The hyperfine ground state of a copper complex with 10 nuclei

A spin 1/2, S₁, has H = Σ A S₁·I (model values, MHz) with 1 × ⁶³Cu (I = 3/2, A = 20), 1 × ³⁵Cl (I = 3/2, A = 10) and 8 × ¹⁴N (I = 1, A = 8). Bound the lowest energy E₀.

Bounds are rounded outwards (lower ones down, upper ones up), term by term in the sums for δ. Errors come from the printed bounds.

E₀ is at least the sum of the minima of H's parts, and for spins a ≤ b a dot product lies between −a(b+1) and ab. Nucleus by nucleus, E₀ ≥ −20×(1/2)×(3/2 + 1) − 10×(1/2)×(3/2 + 1) − 8×8×(1/2)×(1 + 1) = −101.5.

Call the groups' total spins S₂ to S₄. A star of bonds has no sign problem, so by Perron–Frobenius the ground state has each at its largest size, K = 3/2 for S₂, 3/2 for S₃ and 8×1 = 8 for S₄. Lieb–Mattis gives its total spin, S = |3/2 + 3/2 + 8 − 1/2| = 21/2. The collinear state gives E₀ ≤ −(1/2)×(20×3/2 + 10×3/2 + 8×8) = −54.5, and group by group E₀ ≥ −20×(1/2)×(3/2 + 1) − 10×(1/2)×(3/2 + 1) − 8×(1/2)×(8 + 1) = −73.5.

Slice the couplings into nested layers, each with one coupling to a sum of spins S(…):
  10 S₁·S₂ ≥ −10×(1/2)×(3/2 + 1) = −12.5
  2 S₁·S(2,3) ≥ −2×(1/2)×(3 + 1) = −4
  8 S₁·S(2,3,4) ≥ −8×(1/2)×(11 + 1) = −48
So E₀ ≥ −64.5.

For spin 1/2 and A > 0 the ground state has every group up and the central spin down, mixed with single flip-flops. Its energy is −ΣAK/2 − δ, where the secular equation reads δ = Σ A²K/(2ΣAK + 2δ − A). Here 2ΣAK = 218 and A²K = 20²×3/2 = 600, 10²×3/2 = 150, 8²×8 = 512. The right side falls with δ, so upper and lower bounds alternate, starting from half the largest A:
  δ ≤ 10 gives δ ≥ 600/218 + 150/228 + 512/230 ≥ 2.752 + 0.657 + 2.226 = 5.635
  δ ≥ 5.635 gives δ ≤ 600/209.27 + 150/219.27 + 512/221.27 ≤ 2.868 + 0.685 + 2.314 = 5.867
  δ ≤ 5.867 gives δ ≥ 600/209.734 + 150/219.734 + 512/221.734 ≥ 2.8607 + 0.6826 + 2.309 = 5.8523
  δ ≥ 5.8523 gives δ ≤ 600/209.7046 + 150/219.7046 + 512/221.7046 ≤ 2.8612 + 0.6828 + 2.3094 = 5.8534
So E₀ ≥ −(218/4 + 5.8534) = −60.3534, and E₀ ≤ −60.3523.

From above, couple spins of sizes a and b to c (a ⊗ b → c), step by step. In a coupled state Sᵢ acts as gᵢS(X) (projection theorem), with g = 1 at first. Joining X to Y adds the energy G times the product S(X)·S(Y), where G = Σ A gᵢgⱼ over the bonds between them:
  Align S(2,3,4) to 11: g = 3/22 for spin 3/2 and 8/11 for spin 8.
  S₁ with S(2,3,4), 1/2 ⊗ 11 → 21/2: product (120.75 − 0.75 − 132)/2 = −6, G = 20×(3/22) + 10×(3/22) + 8×(8/11) = 109/11, energy −654/11.
So E₀ ≤ −654/11, with S = 21/2.

Diagonalizing 4 states certifies −60.3533 ≤ E₀ ≤ −60.3532 MHz. Measured from the upper end, and relative to the 5.8532 that it gains below the collinear state, the errors are 703% for nuclei, 225% for groups, 71% for layers, <0.01% for δ's lower bound on E₀ and 15% for the coupled state. At total Sᶻ = 21/2, ⟨Sᶻ⟩ ≈ −0.448 for S₁, 1.474 for S₂, 1.494 for S₃ and 7.980 for S₄.